Twelve s and d bosons between the U(5), O(6) and SU(3) limits: the lowest L = 6 level

In the interacting boson model of a nucleus, twelve bosons occupy one s and five d states. With n_d the number of d bosons, d̃_m = (−1)^m d_(−m) and T_k = [d† × d̃] coupled to rank k,
H = 9 n_d − Q·Q − T₄·T₄, Q = d†s + s†d̃ − 0.8 (√7/2) T₂,
in units of the quadrupole strength. Bound E, the lowest energy with angular momentum L = 6.

After allowing for any numerical error, bounds are rounded outwards (lower ones down, upper ones up), and gaps come from the printed numbers. In the pair matrices, diagonal elements are rounded down, and the others away from zero.

Q = 0.2 Q′ + 0.8 Q″ mixes generators of O(6) and SU(3), so Q·Q = 0.2 Q′·Q′ + 0.8 Q″·Q″ − 0.28 T₂·T₂. In the labels σ of O(6) and τ of O(5), Q′·Q′ = σ(σ + 4) − τ(τ + 3), while Q″·Q″ = C/2 − 3L(L + 1)/8 with the SU(3) Casimir C = λ² + μ² + λμ + 3λ + 3μ, and T₂·T₂ = [4n_d(n_d + 5) − 4τ(τ + 3) + L(L + 1)]/14. Also T₄·T₄ = 18n_d(n_d + 5)/35 − [3τ(τ + 3) + L(L + 1)]/14. So at L = 6, H = f − 0.2 σ(σ + 4) − 0.4 C, with f = (239/35) n_d − (76/175) n_d² + (117/350) τ(τ + 3) + 16.44, and E is at least the sum of the parts' minima. This L allows τ = 3, 4, 5, 6, 7, … with n_d = τ, τ + 2, …, and f is least at n_d = 3, τ = 3. With σ ≤ 12 and C ≤ 24·27 (at λ = 24, μ = 0), E ≥ 6831/175 − 38.4 − 259.2 ≥ −258.57. The first two parts both conserve τ, and together are tridiagonal in n_d, since σ(σ + 4) = 12·16 − P†P with P = d̃·d̃ − s². At τ = 3 the diagonal is (2631/175, 141/7, 4371/175, 5169/175, 5919/175) and the off-diagonal −0.2·(√1584, √2184, √1800, √816), with no eigenvalue below 6.69. Next, τ = 4 has none below 11.40, τ = 5 none below 16.53 and τ = 6 none below 22.00, nor do the remaining τ. So E ≥ 6.69 − 259.2 ≥ −252.51.

H is also a sum over 66 pairs, once one-body terms are shared among 11 partners. On the pair states (s², d²) of spin 0, (sd, d²) of spin 2 and d² of spin 4, the pair Hamiltonian, rounded so that its lowest eigenvalues can only fall, is [−0.9091, −4.4722; −4.4722, −4.9164], [−1.9928, 2.9934; 2.9934, 0.375] and 0.255, with lowest eigenvalues ≥ −7.8133, −4.028 and 0.255. So E ≥ 66·(−7.8133) ≥ −515.68. Fixing ⟨L·L⟩ = 42 gives −279.66. That optimum is no state, since its unrounded moments give ⟨|d†s − s†d̃|²⟩ ≈ −152 and ⟨T₃·T₃⟩ ≈ −31.

Squares of one-body operators can't be negative, so they can be subtracted from H first, as can any multiple of L·L − 42, which vanishes in this sector. The best choice, rounded, is O₁†·O₁ + 0.471 (L·L − 42), with O₁ = −0.4 d†s + 0.5 s†d̃ + 0.04 (√7/2) T₂. The pair matrices become [−0.7549, −3.5778; −3.5778, 0.4699], [−2.4557, 2.9859; 2.9859, 2.9422] and −3.7746, with lowest eigenvalues ≥ −3.7724, −3.7817 and −3.7746. So E ≥ 66·(−3.7817) ≥ −249.60. Unrounded, the bound is −249.31. Reoptimized, it falls to −253.90 without the squares of rank 2, while any other one kind can be left out to these digits.

The lowest L = 6 states of the three symmetry limits, and diagonalization (243 states), give upper bounds. The relaxations' moments are uncertified.
source | bound on E | ⟨n_d⟩ | ⟨n_d²⟩ | ⟨Q·Q⟩ | ⟨T₄·T₄⟩
U(5) vibrator | ≤ −85.76 | 3.00 | 9.00 | 107.28 | 5.49
O(6) γ-soft rotor | ≤ −166.91 | 5.77 | 36.00 | 192.35 | 26.49
SU(3) rotor | ≤ −242.37 | 7.96 | 65.89 | 269.10 | 44.87
diagonalization | ≤ −243.15 | 7.62 | 60.82 | 269.99 | 41.73
with squares (40 ms) | ≥ −249.31 | 7.58 | 63.96 | 270.12 | 47.36
pairs and L·L (20 ms) | ≥ −279.66 | 7.50 | 89.97 | 273.01 | 74.11
So −249.31 ≤ E ≤ −243.15, with the lower bound from the unrounded squares, which aren't printed. Relative to the quadrupole energy 269.99, the gaps are 5.7% for the separate Casimirs, 3.5% for the tridiagonal bound, 14% for pairs with ⟨L·L⟩ fixed and 2.3% with squares. Those last two fix only the mean of L·L, and mixing 7/100 of the true L = 24 level into the L = 0 one meets that at the energy (7/100)·16.83 + (93/100)·(−264.74) ≈ −245.03, which no positivity condition could exclude.

Two lower bounds and the upper bound, for even L up to 8:
L | tridiagonal | with squares | E ≤
0 | −279.61 | −268.99 | −264.74
2 | −274.41 | −266.20 | −261.63
4 | −265.32 | −259.66 | −254.41
6 | −252.51 | −249.31 | −243.15
8 | −236.06 | −235.17 | −227.95
E(2) − E(0) lies between −1.46 and 7.36, so these bounds don't order the two.